An interlayer exciton above a metal gate in a magnetic field

The carriers' planes are d = 0.25 apart, and the nearer is 15 from the gate, so v = 1/√(r² + 0.0625) − 1/√(r² + 915.0625). In excitonic units the relative motion in the continuum plane has H = −½∇² + V, with V = −v + 0.005r² for equal masses and zero pseudomomentum in a field B = 0.2. Enclose E, the lowest level with angular momentum m = 1.

Bounds are rounded outwards (lower ones down, upper ones up), and coefficients so as to raise the parabola. Gaps and percentages come from the printed numbers.

On radial functions, with measure r dr, H = −½(d²/dr² + (1/r)d/dr) + 0.5/r² + V. Near 0, v ≈ 480/121, and far out v ≈ 457.5/r³. Since V ≥ −1/r, the Coulomb level with no nodes, n = 3/2, gives E ≥ −1²/(2·1.5²) = −2/9. V is concave in r², so it lies below the parabola −0.4333 + 0.02011r² that touches at r = 3.2. Its frequency is ω = √0.04022, so E ≤ −0.4333 + 2ω ≤ −0.0322.

The positive function ψ = r (r + 5.4)^(2.862) exp(−1.09r) has
  Hψ/ψ = V − 0.59405 + 0.84/r + 3.91458/(r + 5.4) − 2.664522/(r + 5.4)².
Interval arithmetic shows that this exceeds −0.141 everywhere, so by Barta's theorem E does too.
Some values, each from the unrounded v:
r | r·v | V | parabola | Hψ/ψ
0.08 | 0.302 | −3.78 | −0.433 | 6.75
0.3 | 0.758 | −2.53 | −0.431 | 0.283
0.7 | 0.919 | −1.31 | −0.423 | −0.134
1 | 0.937 | −0.932 | −0.413 | −0.140
2 | 0.926 | −0.443 | −0.353 | −0.137
3 | 0.898 | −0.254 | −0.252 | −0.140
4 | 0.867 | −0.137 | −0.112 | −0.135
7 | 0.774 | 0.134 | 0.552 | −0.0412
10 | 0.686 | 0.431 | 1.58 | 0.164

Temple's E ≥ ⟨H⟩ − variance/(ρ − ⟨H⟩) needs a floor ρ under all but one level of m = 1. Counting nodes in a staircase below V gives ρ = 0.153. The trial φ = r (1 + 1.1r)exp(−1.1r) has Hφ = r (2.42 − 0.6655r)exp(−1.1r) + Vφ, so ⟨H⟩ ≈ 0.302500 − 0.469844 + 0.036157 = −0.131187, the first term being kinetic, with variance 0.00322. Subtracting 0.00322/0.284 gives E ≥ −0.143.

Lehmann's and Ritz's bounds from r (1 + αr)exp(−αr), with a geometric sequence of α chosen afresh in each row. The moments (uncertified) are Ritz's, and the variance is that of the mixture with the highest Temple bound. Gaps are relative to the last ⟨v⟩.
functions | first α | ratio | ⟨r⟩ | ⟨v⟩ | variance | lower | upper | gap/⟨v⟩ | seconds, given the α
1 | 1.1 | – | 2.45 | 0.470 | 0.0032 | −0.143 | −0.131 | 0.027 | 0.006
2 | 1 | 3 | 2.66 | 0.440 | 1.8e-4 | −0.13374 | −0.13313 | 0.0014 | 0.007
3 | 1.2 | 1.2 | 2.60 | 0.446 | 9.4e-5 | −0.13372 | −0.13338 | 7.6e-4 | 0.01
5 | 0.7 | 1.5 | 2.60 | 0.446 | 9.0e-5 | −0.13354 | −0.13339 | 3.4e-4 | 0.01
8 | 0.7 | 1.2 | 2.61 | 0.446 | 2.8e-6 | −0.1334308 | −0.1334215 | 2.1e-5 | 0.02
12 | 1 | 1.2 | 2.61 | 0.446 | 9.0e-8 | −0.13342177 | −0.13342159 | 4.0e-7 | 0.02

So −0.13342177 ≤ E ≤ −0.13342159. Half of the variance comes from r < 0.52 with one function, and from r < 8.2 with 12. Relative to ⟨v⟩, the earlier lower bounds fall short of the best upper one by 20% (Coulomb) and 1.7% (Barta).

Some low levels:
m, level | parabola | lower | upper
0, 1 | −0.433 | −0.88353 | −0.88351
1, 1 | −0.0322 | −0.13343 | −0.13342
0, 2 | 0.1344 | −0.04592 | −0.04591
2, 1 | 0.1344 | 0.09636 | 0.09639
1, 2 | 0.2661 | 0.16054 | 0.16056
0, 3 | 0.3859 | 0.23453 | 0.23455
So 2p lies at least 0.0875 below 2s.